Inner projections for two electrons on a 4-sphere

Two electrons on the surface of a 4-sphere in ℝ⁵ have H = −½(∇₁² + ∇₂²) + V, with V = 1/r along the chord r, for unit radius. For a radius of 1 bohr the energy is E hartree. E is the lowest level of symmetry ³Pᵉ, whose states are functions of r times x₁y₂ − x₂y₁.

Bounds are rounded outwards (lower ones down, upper ones up). Gaps come from the printed numbers.

Write the state as f(r) times the free state with orbital momenta 1 and 1. On f, H = 4 + K + V, and means ⟨…⟩ have the weight r⁵(4 − r²)² on [0, 2]. Here Krᵏ = ¼k(k + 10) rᵏ − k(k + 4) rᵏ⁻², so Kr = −5/r + (11/4)r and Kr² = −12 + 6r². Its levels are 0, 6, 14, … ⟨Krᵏ⟩ = 0 and ⟨r⟩ = 320/231 give ⟨r⁻¹⟩ = 16/21, ⟨r²⟩ = 2, ⟨r³⟩ = 1280/429, ⟨r⁴⟩ = 32/7 and ⟨r⁵⟩ = 1024/143.

Schwarz's inequality gives V ≥ |g⟩⟨g|/⟨g²/V⟩ for any g. Choosing g = (K − ε)f makes this weaker repulsion solvable: it lifts as many of K's levels above ε as the quadratic form G = ⟨fg⟩ + ⟨g²/V⟩ has negative directions. Try f = 1 + (1/5)r, with Kf = −1/r + (11/20)r and 1/V = r:
⟨f²⟩ = ⟨1 + (2/5)r + (1/25)r²⟩ = 1 + 128/231 + 2/25 = 9437/5775
⟨f Kf⟩ = ⟨−1/r − 1/5 + (11/20)r + (11/100)r²⟩ = −16/21 − 1/5 + 16/21 + 11/50 = 1/50
⟨rf²⟩ = ⟨r + (2/5)r² + (1/25)r³⟩ = 320/231 + 4/5 + 256/2145 = 34604/15015
⟨rf Kf⟩ = ⟨−1 − (1/5)r + (11/20)r² + (11/100)r³⟩ = −1 − 64/231 + 11/10 + 64/195 = 1513/10010
⟨r(Kf)²⟩ = ⟨1/r − (11/10)r + (121/400)r³⟩ = 16/21 − 32/21 + 176/195 = 64/455.
So G ≈ 0.16066 − 1.9364ε + 2.3046ε², negative from 0.093 to 0.747. Hence E − 4 ≥ 0.746. This f has the exact cusp, so (K + V)f = 1/5 + (11/20)r, with mean 0.75718 and variance 0.00789. Temple's bound with the free level 6 is 0.755.

At ε = 0.755, one level must be lifted:
f = 1 + 0.17r − 0.017r²
g = −0.85/r − 0.551 + 0.33915r − 0.089165r²
⟨fg⟩ ≈ ⟨−0.85/r − 0.6955 + 0.25993r − 0.0221425r² − 0.0209236r³ + 0.00151581r⁴⟩ ≈ −1.0828
⟨g²/V⟩ ≈ ⟨0.7225/r + 0.9367 − 0.272954r − 0.222163r² + 0.213283r³ − 0.0604806r⁴ + 0.0079504r⁵⟩ ≈ 1.0815.
G ≈ −0.0013 < 0, so E − 4 ≥ 0.755. Bazley's projection on 1, 2, 4, 8 and 16 of K's eigenfunctions gives 0.721, 0.7499, 0.75523, 0.755857 and 0.7559044.

Building f from the first n of 1, r, r², …, with Rayleigh–Ritz in the same, encloses E − 4. Gaps are relative to V's shift of this level, about 0.756.
n | lower | upper | gap | time
2 | 0.75545 | 0.75595 | 0.066% | 8 ms
3 | 0.755896 | 0.755908 | 0.0016% | 10 ms
4 | 0.75590678 | 0.75590709 | 4.1×10⁻⁵% | 10 ms
6 | 0.75590707440 | 0.75590707471 | 4.1×10⁻⁸% | 20 ms
So 4.75590707440 ≤ E ≤ 4.75590707471.